Delsarte–Yudin bounds for 36 pure states on ℂP² with the frame potential (1 − r²)^(3/2)

N = 36 pure states of a system with 3 levels act as classical particles. Unit vectors x and y have the distance r = √(1 − |⟨x,y⟩|²). The energy E sums (1 − r²)^(3/2) over all 630 pairs, and E₀ is its minimum. Particles may coincide.

Bounds, including those on the energy's second difference in N, are rounded outwards (lower ones down, upper ones up) after allowing for numerical error, which can move even a round value. Gaps and the slack on the trial come from the printed bounds.

With t = |⟨x,y⟩|², a pair has f(t) = t^(3/2). The zonal polynomials of ℂP² are P₁ = (3t − 1)/2, P₂ = (10t² − 8t + 1)/3, P₃ = (35t³ − 45t² + 15t − 1)/4, P₄ = (126t⁴ − 224t³ + 126t² − 24t + 1)/5, P₅ = (462t⁵ − 1050t⁴ + 840t³ − 280t² + 35t − 1)/6, … By the addition theorem, each structure factor S_k = 1 + (1/18) Σ_pairs P_k(t) is a sum of squares. For h = Σ c_k P_k,
E = 648 c₀ − 18 h(1) + Σ_pairs (f − h) + 18 Σ_(k≥1) c_k S_k,
so E₀ ≥ 648 c₀ − 18 h(1) if h ≤ f and c₁, c₂, … ≥ 0. Numerically f = 0.229 + 0.610 P₁ + 0.187 P₂ − 0.0341 P₃ + 0.0133 P₄ − 0.00677 P₅ + 0.00396 P₆ + … The negative P₃ term rules out h = f.

Linear programs find h, and interval arithmetic proves h ≤ f. The dual optimum (uncertified) gives a particle w partners at each contact point t, and its first negative S_k shows the least degree worth trying next.
degree | t (w) with w ≥ 0.01 | f(t) | lower bound | next S_k ≤ −0.002 (k ≤ 20) | seconds
1 | 0.314 (35) | 0.176 | 111.0 | S₂ = −5.1 | 0.04
2 | 0.25 (32), 1 (3) | 0.125, 1 | 125.999999 | – | 0.04

The best of 300 descents puts the particles on 9 sites, to within r = 0.02: 9 sites holding 4. Pairs of sites lie at t = 1/4 (×36). Its S_k start 0, 0, 7.9, 3.2, 2.5, 5.7. Its verified energy gives 125.999999 ≤ E₀ ≤ 126.000001. Random positions average 144.00, so the correlation energy (the amount that the upper bound saves) is 18.00. Relative to the correlation energy, the gap is 83% at degree 1 and under 0.0001% at 2.

A short certificate is exactly
h = 0.222219 + 0.61111 P₁ + 0.16667 P₂,
with h ≤ f proved on 13 subintervals. It has h(1) = 0.999999 against f(1) = 1, so E₀ ≥ 125.99793. Its slack on the trial is 0.00207. From unrounded values, the S_k supply under 0.1% of that. The table shares out the rest, assigning the trial's pairs to the nearest local minimum of f − h.
t | P₁, P₂ | f | h | pairs | share of slack
0.25 | −0.125, −0.125 | 0.125000 | 0.124997 | 576 | 97.4%
1 | 1, 1 | 1.000000 | 0.999999 | 54 | 2.6%

The same h gives E₀ ≥ 0.1111095N² − 0.4999995N for every N.
N | lower | trial's sites × occupancy | upper
34 | 111.442 | 6×4 + 3×3 + 1×1 | 111.810
35 | 118.609 | 8×4 + 1×3 | 118.827
36 | 125.99793 | 9×4 | 126.000001
37 | 133.608 | 1×5 + 8×4 | 133.840
38 | 141.442 | 2×5 + 7×4 | 141.840
With the best bounds for 36, this puts E₀(37) − 2E₀(36) + E₀(35) between 0.21 and 0.67.

Must particles come close? If all pairs have r ≥ r₀, h ≤ f is only needed there, and degree 20 gives E ≥ 126.00180 for r₀ = 0.02. That exceeds the upper bound, so every ground state has a pair with r < 0.02.